A separable force with a repulsive part

An s wave u(r), with u(0) = 0, has the energy ∫u′² − g(∫Au)² + h(∫Bu)², where A = e^(−r/2) − e^(−r), B = e^(−3r), g = 8 and h = 24. Enclose its lowest energy E₀.

Bounds are rounded outwards (lower ones down, upper ones up), and the test's values are rounded towards 1. Gaps and percentages come from the rounded numbers as printed.

Dropping both positive terms, E₀ ≥ −g∫A² = −8(1 − 2/3 − 2/3 + 1/2) = −4/3. To keep the kinetic energy, let [·, ·] be the form of the inverse of κ² − d²/dr², so that [e^(−ar), e^(−br)] = 1/((a + b)(a + κ)(b + κ)). By Cauchy–Schwarz, E₀ ≥ −κ² exactly when g([A, A] − [A, B]²/(1/h + [B, B])) ≤ 1.

Without the repulsion, κ = 9/8 passes, as g[A, A] = 8(64/169 − 128/663 − 128/663 + 32/289) = 121088/146523 ≤ 1. So E₀ ≥ −81/64.

At κ = 1, [A, A] = 4/9 − 2/9 − 2/9 + 1/8 = 1/8, [A, B] = 1/21 − 1/32 = 11/672 and [B, B] = 1/96. The test gives 8(1/8 − (11/672)²/(5/96)) ≤ 0.959, so E₀ ≥ −1.

At κ = 9/10, [A, A] = 25/49 − 100/399 − 100/399 + 50/361 = 7825/53067, [A, B] = 100/1911 − 25/741 = 225/12103 and [B, B] = 50/4563. The test gives 8(7825/53067 − (225/12103)²/(1921/36504)) ≥ 1.12, so E₀ < −81/100.

So −1.000 ≤ E₀ ≤ −0.810, a gap of 20% of the binding energy. Numerically (uncertified) E₀ ≈ −0.9473. On the same scale the lower bounds −1.334, −1.266 and −1.000 miss it by 41%, 34% and 5.6%, and the upper by 14%.